Example 1. Does an added electron lower the energy: the triplet C₂H₃P (SMILES [CH]C=P), in the valence orbitals of 6-31G

The triplet C₂H₃P (SMILES [CH]C=P, with its heavy atoms numbered from the left). Its nuclei are fixed at these points, in Å:
C1 −0.253 −1.695 0
C2 0.534 −0.665 0
P −0.039 1.068 0
H4 −1.304 −1.878 0
H5 1.613 −0.745 0
H6 −1.408 0.761 0
We keep 16 electrons in 15 localized ROHF/6-31G valence orbitals of the triplet, freeze 14 core electrons and leave out everything beyond the span of the intrinsic atomic orbitals (built on a minimal ANO-RCC basis). Filled in Hartree–Fock: 1 = σ(C1–C2), 2 = π(C1–C2), 3 = σ(C1–H4), 4 = σ(C2–P), 5 = σ(C2–H5), 6 = sp(P), 7 = σ(P–H6). Half filled: 8 = sp(C1), 9 = p(P). Empty: 10 = σ*(C1–C2), 11 = π*(C1–C2), 12 = σ*(C1–H4), 13 = σ*(C2–P), 14 = σ*(C2–H5), 15 = σ*(P–H6).

H is the Hamiltonian in these orbitals, defined by its integrals rounded to doubles, and E(16) is its lowest triplet energy with 16 electrons and E(17) its lowest doublet energy with 17, in this finite basis and not the continuum. Energies are in millihartree, measured from the Hartree–Fock energy, rounded to −418.02057 hartree. Hartree–Fock means the solution that our iterations reach, which need not be the lowest. Bounds are proved, rounding errors included, and other numbers are only computed. The bounds on each energy are rounded outwards, and their sums and differences come from the printed numbers. A solve can stop short of its optimum, usually by under 0.1 millihartree, so two solves of the same program can differ slightly. We want D = E(17) − E(16), and take the doublet for E(17) because small trial states put it below the quartet.

On the diagonal of the Fock matrix, the highest occupied orbitals are p(P)↑ at −339, π(C1–C2)↓ at −400 and sp(C1)↑ at −420, and the lowest empty ones are p(P)↓ at 47, sp(C1)↓ at 144 and π*(C1–C2)↑ at 231. For E(17), the part of Hartree–Fock below is played by a low determinant that we get from it by adding 9↓.

A lower bound L comes from a semidefinite program that writes H − L as a sum of squares, plus terms that vanish at this electron number and spin. The P, Q and G conditions supply the squares O†O in which O is a sum of terms a_p a_q (P), of terms a†_p a†_q (Q), or of terms a†_p a_q and a constant (G). The T2′ condition supplies (C + u)†(C + u) + (C + v)(C + v)†, whose three-body parts cancel. Here C is a sum of cubic terms a†_p a_q a_r, and u and v are sums of single annihilators. We take the state with S_z = S, and use the terms of T2′ that change S_z by ½. The dual program minimizes the energy over one- and two-electron density matrices that give the vanishing terms a zero mean and no allowed square a negative one. No real state need have these relaxed density matrices. A square's mean is a quadratic form in its coefficients, so each condition says that this form's matrix has no negative eigenvalue. To write it, we normal-order the terms with respect to Hartree–Fock, and count distinct products of spin-orbital operators as orthonormal.

Upper bounds come from selected-CI trial states. For each energy we try two or more choices of orbitals and starting point, suggested by a rough solve with T2′ in full, and keep the most promising.

Errors don't cancel when we bound each energy separately: a lower bound on D needs lower bounds on the energies that it adds and upper bounds on those that it subtracts. We first compute a series of bounds on each energy, from cheap to costly. To see which of them matter for D, we then start from the cheapest and bring in the others one at a time. Each step goes where the slack is, as judged from the bounds already in use. We estimate each energy as its trial state's plus the second-order perturbation correction, and a bound's slack as its distance from that estimate. If a lower bound passes the estimate, we measure the slack from that bound instead. Where a second-order correction has too many terms to sum, we estimate it from a random sample of them. Until the sign of D is proved, we aim to prove the sign of its present estimate. A lower bound is raised by allowing T2′ on more index triples pqr, with any u and v. Occupied means filled or half filled in Hartree–Fock. We give the lowest eigenvalue of that T2′ matrix at the previous lower bound's relaxed density matrices, in thousandths. A negative eigenvalue is a violation, and any above −0.05 is shown as 0.

We start with the smallest trial states, and the lower bounds from P, Q and G alone:
energy | determinants | in | upper bound | correction | estimate | lower bound
E(16) | 2,000 | localized orbitals | −151.37 | −8.70 | −160.07 | −211.13
E(17) | 1,000 | localized orbitals | −106.56 | −19.25 | −125.81 | −178.99
So D ≥ −178.99 + 151.37 = −27.62 and D ≤ −106.56 + 211.13 = 104.57, and we estimate D ≈ 34.26.

Step 1, aiming to prove D > 0. The slack that we can reduce is 8.70 above E(16) and 53.18 below E(17).
We take the next lower bound on E(17), which allows T2′ on the 1215 triples with q and r occupied, where the lowest eigenvalue is −25.9. Then E(17) ≥ −155.70, which gains 23.29.
So D ≥ −155.70 + 151.37 = −4.33.

Step 2, aiming to prove D > 0. The slack that we can reduce is 8.70 above E(16) and 29.89 below E(17).
We take the next lower bound on E(17), which allows T2′ on the 2835 triples with q or r occupied, where the lowest eigenvalue is −17.9. Then E(17) ≥ −133.42, which gains 22.28.
So D ≥ −133.42 + 151.37 = 17.95.

That proves that adding an electron to make a doublet raises the energy in this basis. We go on to narrow the interval.

Step 3. The slack that we can reduce is 51.06 below E(16), 8.70 above E(16), 7.61 below E(17) and 19.25 above E(17).
We take the next lower bound on E(16), which allows T2′ on the 1215 triples with q and r occupied, where the lowest eigenvalue is −22.6. Then E(16) ≥ −184.05, which gains 27.08.
So D ≤ −106.56 + 184.05 = 77.49.

Step 4. The slack that we can reduce is 23.98 below E(16), 8.70 above E(16), 7.61 below E(17) and 19.25 above E(17).
We take the next lower bound on E(16), which allows T2′ on the 2835 triples with q or r occupied, where the lowest eigenvalue is −15.6. Then E(16) ≥ −165.10, which gains 18.95.
So D ≤ −106.56 + 165.10 = 58.54.

Step 5. The slack that we can reduce is 5.03 below E(16), 8.70 above E(16), 7.61 below E(17) and 19.25 above E(17).
We take the next trial state for E(17), of about 5,000 determinants. Then E(17) ≤ −122.84, which gains 16.28, and the correction of −4.61 makes the estimate −127.45.
So D ≤ −122.84 + 165.10 = 42.26.

Step 6. The slack that we can reduce is 5.03 below E(16), 8.70 above E(16), 5.97 below E(17) and 4.61 above E(17).
We take the next trial state for E(16), of about 10,000 determinants. Then E(16) ≤ −157.75, which gains 6.38, and the correction of −2.61 makes the estimate −160.36.
So D ≥ −133.42 + 157.75 = 24.33.

Step 7. The slack that we can reduce is 4.74 below E(16), 2.61 above E(16), 5.97 below E(17) and 4.61 above E(17).
We take the next lower bound on E(17), which allows T2′ on all 3375 triples, where the lowest eigenvalue is −2.0. Then E(17) ≥ −129.44, which gains 3.98.
So D ≥ −129.44 + 157.75 = 28.31.

Step 8. The slack that we can reduce is 4.74 below E(16), 2.61 above E(16) and 4.61 above E(17).
We take the next lower bound on E(16), which allows T2′ on all 3375 triples, where the lowest eigenvalue is −1.6. Then E(16) ≥ −162.18, which gains 2.92.
So D ≤ −122.84 + 162.18 = 39.34.

Step 9. The slack that we can reduce is 2.61 above E(16) and 4.61 above E(17).
We take the next trial state for E(17), of about 100,000 determinants. Then E(17) ≤ −127.40, which gains 4.56, and the correction of −0.33 makes the estimate −127.73.
So D ≤ −127.40 + 162.18 = 34.78.

Step 10. The slack that we can reduce is 2.61 above E(16) and 0.33 above E(17).
We take the next trial state for E(16), of about 50,000 determinants. Then E(16) ≤ −159.86, which gains 2.11, and the correction of −0.76 makes the estimate −160.62.
So D ≥ −129.44 + 159.86 = 30.42.

Step 11. The slack that we can reduce is 0.76 above E(16) and 0.33 above E(17).
We take the next trial state for E(16), of about 250,000 determinants. Then E(16) ≤ −160.52, which gains 0.66, and the correction of −0.13 makes the estimate −160.65.
So D ≥ −129.44 + 160.52 = 31.08.

Step 12. The slack that we can reduce is 0.13 above E(16) and 0.33 above E(17).
We take the next trial state for E(17), of about 1.8 million determinants. Then E(17) ≤ −127.75, which gains 0.35, and the correction of 0.00 makes the estimate −127.75.
So D ≤ −127.75 + 162.18 = 34.43.

Step 13. The slack that we can reduce is 0.13 above E(16).
We take the next trial state for E(16), of about 1.2 million determinants. Then E(16) ≤ −160.65, which gains 0.13, and the correction of −0.01 makes the estimate −160.66.
So D ≥ −129.44 + 160.65 = 31.21.

In the end 31.21 ≤ D ≤ 34.43, which is about 0.85 to 0.94 eV. The estimated slack that remains is 3.21 in the lower bounds and 0.01 in the upper bounds.

From the best trial state for E(16) to that for E(17), the occupations that change most are p(P) by +0.96.

Example 2. Bounding the doublet–quartet gap: the radical cation of butatriene, in the valence orbitals of 6-31G

The definitions and methods carry over from above, with every symbol now referring to this example.

C₄H₄⁺, the radical cation of butatriene (SMILES C=C=C=C, with its heavy atoms numbered from the left). Its nuclei are fixed at these points, in Å:
C1 0 0 −1.937
C2 0 0 −0.641
C3 0 0 0.641
C4 0 0 1.937
H5 0.298 −0.866 −2.523
H6 −0.298 0.866 −2.523
H7 0.298 0.866 2.523
H8 −0.298 −0.866 2.523
We keep 19 electrons in 20 localized ROHF/6-31G valence orbitals of the doublet, freeze 8 core electrons and leave out everything beyond the span of the intrinsic atomic orbitals (built on a minimal ANO-RCC basis). Filled in Hartree–Fock: 1 = σ(C1–C2), 2 = π(C1–C2–C3), 3 = σ(C1–H5), 4 = σ(C1–H6), 5 = σ(C2–C3), 6 = π(C2–C3–C4), 7 = σ(C3–C4), 8 = σ(C4–H7), 9 = σ(C4–H8). Half filled: 10 = p(C1) + p(C2) − p(C3) − p(C4). Empty: 11 = π*(C1–C2), 12 = σ*(C1–C2), 13 = σ*(C1–H5), 14 = σ*(C1–H6), 15 = π*(C2–C3), 16 = σ*(C2–C3), 17 = π*(C3–C4), 18 = σ*(C3–C4), 19 = σ*(C4–H7), 20 = σ*(C4–H8).

H is the Hamiltonian in these orbitals, defined by its integrals rounded to doubles, and E(doublet) and E(quartet) are its lowest energies at those spins, in this finite basis and not the continuum. Energies are in millihartree, measured from the Hartree–Fock energy, rounded to −153.34567 hartree. We want D = E(quartet) − E(doublet).

On the diagonal of the Fock matrix, the highest occupied orbitals are p(C1) + p(C2) − p(C3) − p(C4)↑ at −568, π(C1–C2–C3)↓ at −660 and π(C2–C3–C4)↓ at −660, and the lowest empty ones are p(C1) + p(C2) − p(C3) − p(C4)↓ at −236, π*(C1–C2)↑ at 14 and π*(C3–C4)↑ at 14. For E(quartet), the part of Hartree–Fock below is played by a low determinant that we get from it by removing 6↓ and adding 17↑.

We start with the smallest trial states, and the lower bounds from P, Q and G alone:
energy | determinants | in | upper bound | correction | estimate | lower bound
E(doublet) | 2,000 | localized orbitals | −234.22 | −33.37 | −267.59 | −384.48
E(quartet) | 1,000 | natural orbitals | −36.09 | −79.38 | −115.47 | −226.16
So D ≥ −226.16 + 234.22 = 8.06 and D ≤ −36.09 + 384.48 = 348.39, and we estimate D ≈ 152.12.

That already proves that the doublet lies below the quartet. We go on to narrow the interval.

Step 1. The slack that we can reduce is 116.89 below E(doublet), 33.37 above E(doublet), 110.69 below E(quartet) and 79.38 above E(quartet).
We take the next lower bound on E(doublet), which allows T2′ on the 4000 triples with at least two indices occupied, where the lowest eigenvalue is −50.4. Then E(doublet) ≥ −312.16, which gains 72.32.
So D ≤ −36.09 + 312.16 = 276.07.

Step 2. The slack that we can reduce is 44.57 below E(doublet), 33.37 above E(doublet), 110.69 below E(quartet) and 79.38 above E(quartet).
We take the next lower bound on E(quartet), which allows T2′ on the 4598 triples with at least two indices occupied, where the lowest eigenvalue is −62.8. Then E(quartet) ≥ −159.37, which gains 66.79.
So D ≥ −159.37 + 234.22 = 74.85.

Step 3. The slack that we can reduce is 44.57 below E(doublet), 33.37 above E(doublet), 43.90 below E(quartet) and 79.38 above E(quartet).
We take the next trial state for E(quartet), of about 5,000 determinants. Then E(quartet) ≤ −96.23, which gains 60.14, and the correction of −24.25 makes the estimate −120.48.
So D ≤ −96.23 + 312.16 = 215.93.

Step 4. The slack that we can reduce is 44.57 below E(doublet), 33.37 above E(doublet), 38.89 below E(quartet) and 24.25 above E(quartet).
We take the next lower bound on E(doublet), which allows T2′ on all 8000 triples, where the lowest eigenvalue is −19.8. Then E(doublet) ≥ −277.45, which gains 34.71.
So D ≤ −96.23 + 277.45 = 181.22.

Step 5. The slack that we can reduce is 33.37 above E(doublet), 38.89 below E(quartet) and 24.25 above E(quartet).
We take the next lower bound on E(quartet), which allows T2′ on all 8000 triples, where the lowest eigenvalue is −15.6. Then E(quartet) ≥ −130.89, which gains 28.48.
So D ≥ −130.89 + 234.22 = 103.33.

Step 6. The slack that we can reduce is 33.37 above E(doublet) and 24.25 above E(quartet).
We take the next trial state for E(doublet), of about 40,000 determinants. Then E(doublet) ≤ −262.39, which gains 28.17, and the correction of −8.41 makes the estimate −270.80.
So D ≥ −130.89 + 262.39 = 131.50.

Step 7. The slack that we can reduce is 8.41 above E(doublet) and 24.25 above E(quartet).
We take the next trial state for E(quartet), of about 100,000 determinants. Then E(quartet) ≤ −114.75, which gains 18.52, and the correction of −10.74 makes the estimate −125.49.
So D ≤ −114.75 + 277.45 = 162.70.

Step 8. The slack that we can reduce is 8.41 above E(doublet) and 10.74 above E(quartet).
We take the next trial state for E(quartet), of about 500,000 determinants. Then E(quartet) ≤ −121.40, which gains 6.65, and the correction of −5.00 makes the estimate −126.40.
So D ≤ −121.40 + 277.45 = 156.05.

Step 9. The slack that we can reduce is 8.41 above E(doublet) and 5.00 above E(quartet).
We take the next trial state for E(doublet), of about 400,000 determinants. Then E(doublet) ≤ −269.73, which gains 7.34, and the correction of −2.84 makes the estimate −272.57.
So D ≥ −130.89 + 269.73 = 138.84.

Step 10. The slack that we can reduce is 2.84 above E(doublet) and 5.00 above E(quartet).
We take the next trial state for E(quartet), of about 2.5 million determinants. Then E(quartet) ≤ −125.37, which gains 3.97, and the correction of −1.24 makes the estimate −126.61.
So D ≤ −125.37 + 277.45 = 152.08.

Step 11. The slack that we can reduce is 2.84 above E(doublet).
We take the next trial state for E(doublet), of about 2 million determinants. Then E(doublet) ≤ −271.79, which gains 2.06, and the correction of −1.02 makes the estimate −272.81.
So D ≥ −130.89 + 271.79 = 140.90.

In the end 140.90 ≤ D ≤ 152.08, which is about 3.83 to 4.14 eV. The estimated slack that remains is 8.92 in the lower bounds and 2.26 in the upper bounds.

From the best trial state for E(doublet) to that for E(quartet), the occupations that change most are π(C1–C2–C3) by −0.42, π(C2–C3–C4) by −0.42, π*(C1–C2) by +0.37, π*(C3–C4) by +0.37 and π*(C2–C3) by +0.15.

Example 3. Does an added electron lower the energy: the molecule C₂H₄N₂O₂ (SMILES O=NCN=CO), in the valence orbitals of 6-31G

The definitions and methods carry over from above, with every symbol now referring to this example.

The molecule C₂H₄N₂O₂ (SMILES O=NCN=CO, with its heavy atoms numbered from the left). Its nuclei are fixed at these points, in Å:
O1 −0.24 −0.52 −2.221
N2 0.164 −0.366 −1.085
C3 0.19 0.978 −0.555
N4 −0.13 1.079 0.834
C5 −0.152 0.116 1.641
O6 0.1 −1.172 1.455
H7 1.232 1.314 −0.679
H8 −0.446 1.673 −1.121
H9 −0.417 0.342 2.668
H10 0.292 −1.351 0.508
We keep 34 electrons in 28 localized RHF/6-31G valence orbitals, freeze 12 core electrons and leave out everything beyond the span of the intrinsic atomic orbitals (built on a minimal ANO-RCC basis). Filled in Hartree–Fock: 1 = s(O1), 2 = p(O1), 3 = σ(O1–N2), 4 = π(O1–N2), 5 = sp(N2), 6 = σ(N2–C3), 7 = σ(C3–N4), 8 = σ(C3–H7), 9 = σ(C3–H8), 10 = sp(N4), 11 = σ(N4–C5), 12 = π(N4–C5), 13 = σ(C5–O6), 14 = σ(C5–H9), 15 = sp(O6), 16 = p(O6), 17 = σ(O6–H10). Empty: 18 = σ*(O1–N2), 19 = π*(O1–N2), 20 = σ*(N2–C3), 21 = σ*(C3–N4), 22 = σ*(C3–H7), 23 = σ*(C3–H8), 24 = σ*(N4–C5), 25 = π*(N4–C5), 26 = σ*(C5–O6), 27 = σ*(C5–H9), 28 = σ*(O6–H10).

H is the Hamiltonian in these orbitals, defined by its integrals rounded to doubles, and E(34) is its lowest singlet energy with 34 electrons and E(35) its lowest doublet energy with 35, in this finite basis and not the continuum. Energies are in millihartree, measured from the Hartree–Fock energy, rounded to −336.38976 hartree. We want D = E(35) − E(34).

On the diagonal of the Fock matrix, the highest occupied orbitals are π(N4–C5) at −489, sp(N4) at −533 and p(O6) at −563, and the lowest empty ones are π*(O1–N2) at 107, π*(N4–C5) at 239 and σ*(N2–C3) at 519. For E(35), the part of Hartree–Fock below is played by a low determinant that we get from it by adding 19↑.

For a singlet we use the doublet part of T2′, in which C has spin ½, and otherwise its terms that change S_z by ½, in the state with S_z = S.

We start with the smallest trial states, and the lower bounds from P, Q and G alone:
energy | determinants | in | upper bound | correction | estimate | lower bound
E(34) | 998 | localized orbitals | −293.02 | −72.69 | −365.71 | −501.99
E(35) | 3,000 | localized orbitals | −230.92 | −37.11 | −268.03 | −406.19
So D ≥ −406.19 + 293.02 = −113.17 and D ≤ −230.92 + 501.99 = 271.07, and we estimate D ≈ 97.68.

Step 1, aiming to prove D > 0. The slack that we can reduce is 72.69 above E(34) and 138.16 below E(35).
We take the next lower bound on E(35), which allows T2′ on the 9072 triples with q and r occupied, where the lowest eigenvalue is −34.4. Then E(35) ≥ −353.53, which gains 52.66.
So D ≥ −353.53 + 293.02 = −60.51.

Step 2, aiming to prove D > 0. The slack that we can reduce is 72.69 above E(34) and 85.50 below E(35).
We take the next lower bound on E(35), which allows T2′ on the 19152 triples with q or r occupied, where the lowest eigenvalue is −26.5. Then E(35) ≥ −304.03, which gains 49.50.
So D ≥ −304.03 + 293.02 = −11.01.

Step 3, aiming to prove D > 0. The slack that we can reduce is 72.69 above E(34) and 36.00 below E(35).
We take the next trial state for E(34), of about 20,000 determinants. Then E(34) ≤ −352.90, which gains 59.88, and the correction of −16.49 makes the estimate −369.39.
So D ≥ −304.03 + 352.90 = 48.87.

That proves that adding an electron to make a doublet raises the energy in this basis. We go on to narrow the interval.

Step 4. The slack that we can reduce is 132.60 below E(34), 16.49 above E(34), 36.00 below E(35) and 37.11 above E(35).
We take the next lower bound on E(34), which allows T2′ on the 8092 triples with q and r occupied, where the lowest eigenvalue is −34.4. Then E(34) ≥ −437.96, which gains 64.03.
So D ≤ −230.92 + 437.96 = 207.04.

Step 5. The slack that we can reduce is 68.57 below E(34), 16.49 above E(34), 36.00 below E(35) and 37.11 above E(35).
We take the next lower bound on E(34), which allows T2′ on the 18564 triples with q or r occupied, where the lowest eigenvalue is −27.6. Then E(34) ≥ −388.87, which gains 49.09.
So D ≤ −230.92 + 388.87 = 157.95.

Step 6. The slack that we can reduce is 19.48 below E(34), 16.49 above E(34), 36.00 below E(35) and 37.11 above E(35).
We take the next trial state for E(35), of about 15,000 determinants. Then E(35) ≤ −254.93, which gains 24.01, and the correction of −26.24 makes the estimate −281.17.
So D ≤ −254.93 + 388.87 = 133.94.

Step 7. The slack that we can reduce is 19.48 below E(34), 16.49 above E(34), 22.86 below E(35) and 26.24 above E(35).
We take the next trial state for E(35), of about 150,000 determinants. Then E(35) ≤ −273.20, which gains 18.27, and the correction of −8.70 makes the estimate −281.90.
So D ≤ −273.20 + 388.87 = 115.67.

Step 8. The slack that we can reduce is 19.48 below E(34), 16.49 above E(34), 22.13 below E(35) and 8.70 above E(35).
We take the next lower bound on E(35), which allows T2′ on all 21952 triples, where the lowest eigenvalue is −3.0. Then E(35) ≥ −290.30, which gains 13.73.
So D ≥ −290.30 + 352.90 = 62.60.

Step 9. The slack that we can reduce is 19.48 below E(34), 16.49 above E(34) and 8.70 above E(35).
We take the next lower bound on E(34), which allows T2′ on all 21952 triples, where the lowest eigenvalue is −3.4. Then E(34) ≥ −376.59, which gains 12.28.
So D ≤ −273.20 + 376.59 = 103.39.

Step 10. The slack that we can reduce is 16.49 above E(34) and 8.70 above E(35).
We take the next trial state for E(34), of about 100,000 determinants. Then E(34) ≤ −361.74, which gains 8.84, and the correction of −9.40 makes the estimate −371.14.
So D ≥ −290.30 + 361.74 = 71.44.

Step 11. The slack that we can reduce is 9.40 above E(34) and 8.70 above E(35).
We take the next trial state for E(34), of about 1 million determinants. Then E(34) ≤ −368.20, which gains 6.46, and the correction of −3.41 makes the estimate −371.61.
So D ≥ −290.30 + 368.20 = 77.90.

Step 12. The slack that we can reduce is 3.41 above E(34) and 8.70 above E(35).
We take the next trial state for E(35), of about 750,000 determinants. Then E(35) ≤ −279.69, which gains 6.49, and the correction of −5.43 makes the estimate −285.12.
So D ≤ −279.69 + 376.59 = 96.90.

Step 13. The slack that we can reduce is 3.41 above E(34) and 5.43 above E(35).
We take the next trial state for E(35), of about 2.3 million determinants. Then E(35) ≤ −282.40, which gains 2.71, and the correction of −3.26 makes the estimate −285.66.
So D ≤ −282.40 + 376.59 = 94.19.

Step 14. The slack that we can reduce is 3.41 above E(34).
We take the next trial state for E(34), of about 2.7 million determinants. Then E(34) ≤ −369.69, which gains 1.49, and the correction of −1.99 makes the estimate −371.68.
So D ≥ −290.30 + 369.69 = 79.39.

In the end 79.39 ≤ D ≤ 94.19, which is about 2.16 to 2.56 eV. The estimated slack that remains is 9.55 in the lower bounds and 5.25 in the upper bounds.

From the best trial state for E(34) to that for E(35), the occupations that change most are π*(O1–N2) by +0.87.